Local energies of the spin-(½, 1, ½) Ising trimerized chain with a field along x

Each cell n ∈ ℤ has spins aₙ, bₙ and cₙ of lengths ½, 1 and ½ (ħ = 1), and

H = Σₙ [−aᶻₙbᶻₙ − bᶻₙcᶻₙ + 0.5 cᶻₙaᶻₙ₊₁ − 0.5 (aˣₙ + bˣₙ + cˣₙ)].

Bound the ground-state energy per cell, e, by Barta's inequality with Jastrow functions.

Bounds are rounded outwards (lower ones down, upper ones and ⟨H⟩ up), but a fraction's decimal after ≈ is rounded to the nearest. Gaps come from the printed bounds.

No off-diagonal element in the z basis is positive. The ground state is then nonnegative, so for any ψ > 0, e is an average of the local energy Hψ/ψ per cell over configurations, and at least its minimum. For spins of length s and z component m, put ψ = φ Π √binomial(2s, s + m). A step from m to m ± 1 then contributes s ∓ m in place of a square root. A pattern lists the sites in the order a₁, b₁, c₁, a₂, … and repeats. In patterns, +, 0 and − are m = 1, 0 and −1.

For φ = 1 the local energy is −1.875 on ↑+↑, −1.125 on ↑+↓, −0.875 on ↑0↑, 0.125 on ↑−↑ and −2.125 on ↑+↑↓−↓, and a search of all patterns finds nothing lower than −2.125.

For φ = Πₙ u^((bᶻₙ)²), lowering aᶻₙ multiplies φ by 1; lowering bᶻₙ, by u^(−2bᶻₙ + 1); lowering cᶻₙ, by 1 (with the values before the move).

pattern | local energy | at u = 7/3
↑+↑ | −1.375 − 0.5u⁻¹ | −1.5893
↑+↓ | −0.625 − 0.5u⁻¹ | −0.8393
↑0↑ | −0.375 − 0.5u | −1.5417
↑0↓ | −0.625 − 0.5u | −1.7917
↑+↑↓−↓ | −1.625 − 0.5u⁻¹ | −1.8393

Each piece of the local energy depends on at most two consecutive spins, so a configuration is a path through overlapping words, and the lowest is a cycle. The table shows a few, including the lowest from a search of them all, the pattern ↑+↑↓−↓, so e ≥ −103/56 ≈ −1.8393.

For φ = Πₙ u^(2 (aᶻₙbᶻₙ + bᶻₙcᶻₙ)) v^((bᶻₙ)²) w^(2 cᶻₙaᶻₙ₊₁), lowering aᶻₙ multiplies φ by u^(−2bᶻₙ) w^(−2cᶻₙ₋₁); lowering bᶻₙ, by u^(−2aᶻₙ − 2cᶻₙ) v^(−2bᶻₙ + 1); lowering cᶻₙ, by u^(−2bᶻₙ) w^(−2aᶻₙ₊₁).

pattern | local energy | at u = 3/2, v = 4/3, w = 3/4
↑+↑ | −0.875 − 0.5(u⁻²v⁻¹ + u⁻²w⁻¹) | −1.3380
↑+↓ | −0.125 − 0.25(u⁻²w + u²w) − 0.5v⁻¹ | −1.0052
↑0↑ | 0.125 − 0.25(u⁻²v + u²v) − 0.5w⁻¹ | −1.4398
↑0↓ | −0.125 − 0.5(w + v) | −1.1667
↑−↑ | 1.125 − 0.5(u²v⁻¹ + u²w⁻¹) | −1.2188
↑+↑↓−↓ | −1.125 − 0.5(u⁻²v⁻¹ + u⁻²w) | −1.4583
↑0↑↓0↓ | −0.125 − 0.25(u⁻²v + u²v) − 0.5w | −1.3981

With words of three spins, the search finds no cycle below the pattern ↑+↑↓−↓, so e ≥ −35/24 ≈ −1.4583.

For φ = Πₙ u^(2 (aᶻₙbᶻₙ + bᶻₙcᶻₙ)) v^(2 aᶻₙcᶻₙ) w^((bᶻₙ)²) t^(2 cᶻₙaᶻₙ₊₁), lowering aᶻₙ multiplies φ by u^(−2bᶻₙ) v^(−2cᶻₙ) t^(−2cᶻₙ₋₁); lowering bᶻₙ, by u^(−2aᶻₙ − 2cᶻₙ) w^(−2bᶻₙ + 1); lowering cᶻₙ, by u^(−2bᶻₙ) v^(−2aᶻₙ) t^(−2aᶻₙ₊₁).

pattern | local energy | at u = 3/2, v = 9/7, w = 10/7, t = 7/9
↑+↑ | −0.875 − 0.5(u⁻²v⁻¹t⁻¹ + u⁻²w⁻¹) | −1.2528
↑+↓ | −0.125 − 0.25(u⁻²vt + u²vt) − 0.5w⁻¹ | −1.1486
↑0↑ | 0.125 − 0.25(u⁻²w + u²w) − 0.5v⁻¹t⁻¹ | −1.3373
↑0↓ | −0.125 − 0.5(w + vt) | −1.3393
↑+↑↓−↓ | −1.125 − 0.5(u⁻²v⁻¹t + u⁻²w⁻¹) | −1.4150
↑+↓↓−↑ | 0.125 − 0.25(u⁻²vt⁻¹ + u²vt⁻¹) − 0.5w⁻¹ | −1.3385
↑0↑↓0↓ | −0.125 − 0.25(u⁻²w + u²w) − 0.5v⁻¹t | −1.3898
↑0↓↓0↑ | 0.125 − 0.5(w + vt⁻¹) | −1.4158

With words of four spins, the search finds no cycle below the pattern ↑0↓↓0↑, so e ≥ −555/392 ≈ −1.4158.

A matrix-product state of bond dimension 16 gives e ≤ −1.3598. Each row below optimizes one factor for every product of z components of its type and of even degree. Distances count places in the order above. The factors printed above were simplified, so a row of the same type can do better. A gap is the distance to −1.3598 as a fraction of |e| ≈ 1.3598.

products | factors | e ≥ | gap | some lowest patterns | ⟨H⟩ in ψ | time
one site | 1 | −1.833 | 35% | ↑0↓, ↑+↑↓−↓ | −0.853 | 0.01 s
pairs, distance ≤ 1 | 4 | −1.440 | 5.9% | ↑−↑, ↓+↓, ↓0↓ | −1.312 | 0.01 s
pairs, distance ≤ 2 | 7 | −1.402 | 3.1% | ↑+↑↓−↓, ↑+↓↓−↑, ↑0↑↓0↓ | −1.325 | 0.03 s
pairs, distance ≤ 3 | 10 | −1.393 | 2.4% | ↑+↑, ↑+↑↓0↓, ↑+↑↓−↓ | −1.329 | 0.03 s
pairs, distance ≤ 4 | 13 | −1.391 | 2.3% | ↑+↑, ↑+↑↑0↓, ↑+↑↓0↑ | −1.328 | 0.1 s
pairs, distance ≤ 5 | 16 | −1.390 | 2.2% | ↑+↑, ↑0↓, ↑+↑↑0↓ | not computed | 0.4 s
degree ≤ 4, distance ≤ 2 | 10 | −1.392 | 2.4% | ↑+↑↓−↓, ↑+↓↓−↑, ↑0↑↓0↓ | −1.335 | 0.04 s
degree ≤ 4, distance ≤ 3 | 23 | −1.375 | 1.1% | ↑0↑, ↓+↓, ↑+↑↑0↑ | −1.342 | 0.1 s

So local energies and that state give −1.375 ≤ e ≤ −1.3598. The lower bound comes from the optimized factors of the row “degree ≤ 4, distance ≤ 3”, by a separate certificate that is not printed. For comparison, locally translation-invariant density matrices on six spins give e ≥ −1.3651 (0.2 s), a gap of 0.0053, which is 2.9 times narrower than the 0.0152 of local energies. Altogether, with those density matrices, −1.3651 ≤ e ≤ −1.3598.